A lower bound worked in full for H₂CNBr with N–Br at 3.8 Å, (4e, 4o)

The model geometry is planar Cs, with these bond lengths in Å: C–N 1.27; N–Br 1.89; C–H1 1.09; C–H2 1.09. Angles: Br–N–C 115°, H1–C–N 126°, H2–C–N 116°. Dihedral: H1–C–N–Br 0°. From there N–Br is set to 3.8 Å, the pieces moving rigidly. H is the Coulomb Hamiltonian of 4 electrons in the 4 natural orbitals of a ¹A′ CASSCF/def2-SVP solution, with 23 inner orbitals (18 a′, 5 a″) kept full.

Orbitals (Cs labels; main atomic weights):
1 (a″): π(C–N); N 2p 53%, C 2p 47%
2 (a′): σ(N–Br); Br 4p 51%, N 2p 45%
3 (a′): σ*(N–Br); Br 4p 49%, N 2p 47%
4 (a″): π*(C–N); C 2p 53%, N 2p 47%

With E_pq = Σ_σ a†_pσ a_qσ, and leaving out the constant energy of the nuclei and inner orbitals, H = Σ h_pq E_pq + ½ Σ (pq|rs)(E_pq E_rs − δ_qr E_ps). The integrals below, rounded to whole millihartrees (mEh), define this finite model, whose lower bounds say nothing about the continuum. Those not related to them by permutation symmetry are zero.
h₁₁ = −1574, h₂₂ = −1238, h₃₃ = −1237, h₄₄ = −1254, h₁₄ = 192, h₂₃ = 331
(11|11) = 505, (22|22) = 346, (33|33) = 357, (44|44) = 536, (11|22) = 303, (11|33) = 311, (11|44) = 509, (22|33) = 351, (22|44) = 306, (33|44) = 314
(12|12) = 9, (13|13) = 10, (14|14) = 160, (23|23) = 207, (24|24) = 8, (34|34) = 9
(11|14) = −46, (11|23) = −176, (12|13) = −9, (12|24) = −8, (12|34) = 8, (13|24) = 8, (13|34) = −9, (14|22) = −75, (14|23) = 64, (14|33) = −78, (14|44) = −38, (22|23) = −39, (23|33) = −46, (23|44) = −180, (24|34) = −9

Enclose its lowest singlet energy E by a trial state and a certificate short enough to check.

Energy bounds are rounded outwards (lower ones down, upper ones up), and floors on eigenvalues and the certificate's constant are rounded down. Gaps come from the printed energies.

The determinant Φ with occupations |2200⟩ has E₀ = 2h₁₁ + 2h₂₂ + (11|11) + (22|22) + 4(11|22) − 2(12|12) = −3579. These orthogonal functions have its spin:
E₃₂²Φ/2, with coupling to Φ (23|23) = 207, lies −2h₂₂ + 2h₃₃ − (22|22) + (33|33) − 4(11|22) + 4(11|33) + 2(12|12) − 2(13|13) = 43 above it
E₄₁²Φ/2, with coupling to Φ (14|14) = 160, lies −2h₁₁ + 2h₄₄ − (11|11) + (44|44) − 4(11|22) + 4(22|44) + 2(12|12) − 2(24|24) = 685 above it
E₃₁²E₄₂²Φ/4, with coupling to Φ 0
On Φ and these, H − E₀ has the lower triangle [0; 207, 43; 160, 0, 685; 0, 160, 207, 728]. The coefficients 1, −0.9, −0.22, 0.2 give E ≤ −3579 − 421.712/1.8984 ≤ −3801.14. Full CI, which is numerically exact, gives E ≤ −3803.436, so the correlation energy E₀ − E is 224.436 mEh.

On 4 electrons, H is a sum over pairs of K = (h + h′)/3 + v, where h and h′ act on the pair's two electrons and v is their repulsion. A singlet has on average 3 singlet and 3 triplet pairs. Each costs at least K's lowest eigenvalue for its spin (the D condition). The normalized pair 11 has 2×(−1574)/3 + 505 = −544.3, and 12 has (−1574 − 1238)/3 + 303 ± 9. Here are K's blocks, as rounded lower triangles, each with a floor on its eigenvalues that was proved by exact elimination.
Singlet 11, 14, 22, 23, 33, 44: [−544.3; 25.5, −273.7; 9.0, −11.3, −479.3; −12.7, 16.0, 100.9, −267.0; 10.0, −12.7, 207.0, 91.0, −467.7; 160.0, 36.8, 8.0, −12.7, 9.0, −300.0] ≥ −680.8
Singlet 12, 13, 24, 34: [−625.3; −74.7, −616.0; −19.0, 72.0, −516.7; 72.0, −23.0, −78.7, −507.3] ≥ −716.3
Triplet 12, 13, 24, 34: [−643.3; −56.7, −636.0; 3.0, −56.0, −532.7; −56.0, 5.0, −60.7, −525.3] ≥ −717.7
Triplet 14: at least −593.7
Triplet 23: −681.0
So E ≥ −3×716.3 − 3×717.7 = −4302.0, a gap of 222% of the correlation energy.

Holes give the Q condition. The full shell has the Fock elements F₁₁ = −1574 + 505 + 2×303 − 9 + 2×311 − 10 + 2×509 − 160 = 998, F₂₂ = −1238 + 346 + 2×303 − 9 + 2×351 − 207 + 2×306 − 8 = 804, F₃₃ = −1237 + 357 + 2×311 − 10 + 2×351 − 207 + 2×314 − 9 = 846, F₄₄ = −1254 + 536 + 2×509 − 160 + 2×306 − 8 + 2×314 − 9 = 1363, F₁₄ = −181 and F₂₃ = −448, and the energy tr(h + F) = −1292. Its 4 holes have −F for h and the same repulsion, and form 3 singlet and 3 triplet pairs.
Singlet 11, 14, 22, 23, 33, 44: [−160.3; 20.3, −118.0; 9.0, −11.3, −190.0; −12.7, 16.0, 156.0, 8.0; 10.0, −12.7, 207.0, 146.1, −207.0; 160.0, 31.6, 8.0, −12.7, 9.0, −372.7] ≥ −459.8
Singlet 12, 13, 24, 34: [−288.7; −35.7, −293.7; −22.7, 72.0, −408.3; 72.0, −26.7, −39.7, −413.3] ≥ −466.7
Triplet 12, 13, 24, 34: [−306.7; −17.7, −313.7; 6.7, −56.0, −424.3; −56.0, 8.7, −21.7, −431.3] ≥ −466.6
Triplet 14: −438.0
Triplet 23: −406.0
So E ≥ −1292 − 3×466.7 − 3×466.6 = −4091.9, a gap of 129%.

Subtracting squares first does better. Let γ_pq = ⟨E_pq⟩ and Γ_pq,rs = Σ_στ ⟨a†_pσ a†_qτ a_sτ a_rσ⟩ = Γ_qp,sr = Γ_rs,pq in a real state, so that ⟨H⟩ = Σ h_pq γ_pq + ½ Σ (pr|qs) Γ_pq,rs. ‖B‖² is ⟨B†B⟩ summed over any spin components, P†_pq = a†_p↑a†_q↓ + a†_q↑a†_p↓ (one term if p = q), and σ_pq = a†_p σ a_q with Pauli's matrices.
s₁ = ‖P†₂₂ + 0.96P†₂₃ + 0.88P†₃₃‖² = 3.6176 − 1.9216γ₂₂ − 1.696γ₃₃ − 3.6096γ₂₃ + 0.5Γ₂₂,₂₂ + 0.9216Γ₂₃,₂₃ + 0.9216Γ₂₃,₃₂ + 0.3872Γ₃₃,₃₃ + 1.92Γ₂₂,₂₃ + 0.88Γ₂₂,₃₃ + 1.6896Γ₂₃,₃₃
s₂ = ‖E₁₄ + 0.25E₂₃ + 0.25E₃₂ + 0.24E₄₁‖² = 0.0576γ₁₁ + 0.0625γ₂₂ + 0.0625γ₃₃ + γ₄₄ + 1.0576Γ₁₄,₄₁ + 0.125Γ₂₃,₃₂ + 0.48Γ₁₁,₄₄ + 0.62Γ₁₂,₄₃ + 0.62Γ₁₃,₄₂ + 0.125Γ₂₂,₃₃
s₃ = ‖E₁₂ − 0.98E₁₃ − 0.49E₄₂ + 0.4E₄₃‖² = 1.2401γ₂₂ + 1.1204γ₃₃ − 2.352γ₂₃ + Γ₁₂,₂₁ + 0.9604Γ₁₃,₃₁ + 0.2401Γ₂₄,₄₂ + 0.16Γ₃₄,₄₃ − 0.98Γ₁₂,₂₄ − 1.96Γ₁₂,₃₁ + 0.9604Γ₁₂,₃₄ + 0.8Γ₁₃,₂₄ − 0.784Γ₁₃,₃₄ − 0.392Γ₂₄,₄₃
s₄ = ‖σ₁₁‖² = 3γ₁₁ − 3Γ₁₁,₁₁
s₅ = ‖P†₁₁ + 0.23P†₄₄ + 0.15P†₁₄‖² = 1.0979 − 1.0225γ₁₁ − 0.0754γ₄₄ − 0.369γ₁₄ + 0.5Γ₁₁,₁₁ + 0.0225Γ₁₄,₁₄ + 0.0225Γ₁₄,₄₁ + 0.02645Γ₄₄,₄₄ + 0.3Γ₁₁,₁₄ + 0.23Γ₁₁,₄₄ + 0.069Γ₁₄,₄₄
s₆ = ‖E₂₃ + 0.88E₃₂ − 0.44E₁₄ − 0.1E₄₁‖² = 0.01γ₁₁ + 0.7744γ₂₂ + γ₃₃ + 0.1936γ₄₄ + 0.2036Γ₁₄,₄₁ + 1.7744Γ₂₃,₃₂ + 0.088Γ₁₁,₄₄ − 0.9744Γ₁₂,₄₃ − 1.056Γ₁₃,₄₂ + 1.76Γ₂₂,₃₃

In ⟨H⟩ − 100.9s₁ − 192.8s₂ − 7s₃ − 15.2s₄ − 143.4s₅ − s₆, these coefficients change:
constant: −3.6176×100.9 − 1.0979×143.4 ≥ −522.46
γ₁₁: −1574 − 0.0576×192.8 − 3×15.2 + 1.0225×143.4 − 0.01×1 ≈ −1484.09
γ₂₂: −1238 + 1.9216×100.9 − 0.0625×192.8 − 1.2401×7 − 0.7744×1 ≈ −1065.62
γ₃₃: −1237 + 1.696×100.9 − 0.0625×192.8 − 1.1204×7 − 1 ≈ −1086.77
γ₄₄: −1254 − 192.8 + 0.0754×143.4 − 0.1936×1 ≈ −1436.18
γ₁₄: 384 + 0.369×143.4 ≈ 436.91
γ₂₃: 662 + 3.6096×100.9 + 2.352×7 ≈ 1042.67
Γ₁₁,₁₁: 252.5 + 3×15.2 − 0.5×143.4 = 226.4
Γ₁₂,₂₁: 9 − 7 = 2
Γ₁₃,₃₁: 10 − 0.9604×7 ≈ 3.28
Γ₁₄,₁₄: 509 − 0.0225×143.4 ≈ 505.77
Γ₁₄,₄₁: 160 − 1.0576×192.8 − 0.0225×143.4 − 0.2036×1 ≈ −47.34
Γ₂₂,₂₂: 173 − 0.5×100.9 = 122.55
Γ₂₃,₂₃: 351 − 0.9216×100.9 ≈ 258.01
Γ₂₃,₃₂: 207 − 0.9216×100.9 − 0.125×192.8 − 1.7744×1 ≈ 88.14
Γ₂₄,₄₂: 8 − 0.2401×7 ≈ 6.32
Γ₃₃,₃₃: 178.5 − 0.3872×100.9 ≈ 139.43
Γ₃₄,₄₃: 9 − 0.16×7 = 7.88
Γ₄₄,₄₄: 268 − 0.02645×143.4 ≈ 264.21
Γ₁₁,₁₄: −92 − 0.3×143.4 = −135.02
Γ₁₁,₄₄: 160 − 0.48×192.8 − 0.23×143.4 − 0.088×1 ≈ 34.39
Γ₁₂,₂₄: −16 + 0.98×7 = −9.14
Γ₁₂,₃₁: −18 + 1.96×7 = −4.28
Γ₁₂,₃₄: 16 − 0.9604×7 ≈ 9.28
Γ₁₂,₄₃: 128 − 0.62×192.8 + 0.9744×1 ≈ 9.44
Γ₁₃,₂₄: 16 − 0.8×7 = 10.4
Γ₁₃,₃₄: −18 + 0.784×7 ≈ −12.51
Γ₁₃,₄₂: 128 − 0.62×192.8 + 1.056×1 = 9.52
Γ₁₄,₄₄: −76 − 0.069×143.4 ≈ −85.89
Γ₂₂,₂₃: −78 − 1.92×100.9 ≈ −271.73
Γ₂₂,₃₃: 207 − 0.88×100.9 − 0.125×192.8 − 1.76×1 ≈ 92.35
Γ₂₃,₃₃: −92 − 1.6896×100.9 ≈ −262.48
Γ₂₄,₄₃: −18 + 0.392×7 ≈ −15.26
Sharing each, unrounded, among its equal moments gives new integrals, and a new K.
Singlet 11, 14, 22, 23, 33, 44: [−536.59; 7.51, −514.99; 9.00, −11.31, −465.31; −12.73, 16.00, 53.62, −371.31; 10.00, −12.73, 92.35, 60.16, −445.65; 34.39, 42.25, 8.00, −12.73, 9.00, −429.04] ≥ −548.39
Singlet 12, 13, 24, 34: [−544.90; −4.36, −542.67; −6.75, 9.96, −521.61; 9.36, −11.44, −13.85, −519.10] ≥ −548.35
Triplet 12, 13, 24, 34: [−548.90; −0.08, −549.23; −2.39, 0.44, −534.25; −0.08, −1.08, 1.41, −534.86] ≥ −549.34
Triplet 14: at least −420.32
Triplet 23: at least −547.59
So E ≥ −522.46 − 3×548.39 − 3×549.34 = −3815.65, a gap of 5.4%, and with the short trial state −3815.65 ≤ E ≤ −3801.14.

What each square buys, with the weights optimized afresh each time:
square | E ≥ with those up to it | E ≥ with all but it
s₁ | −4025 | −4107
s₂ | −3878.5 | −3976.6
s₃ | −3873.4 | −3832.3
s₄ | −3868.5 | −3873.4
s₅ | −3815.4 | −3868.5
s₆ | −3815.2 | −3815.4

A semidefinite program over all squares of aa, a†a† and a†a (DQG) certifies −3805.074 (a gap of 0.73%, in 0.05 s). Adding T1 and T2′, the sums of two squares of cubic operators whose three-electron terms cancel, gives −3803.440 (a gap of 0.0018%, in 0.1 s).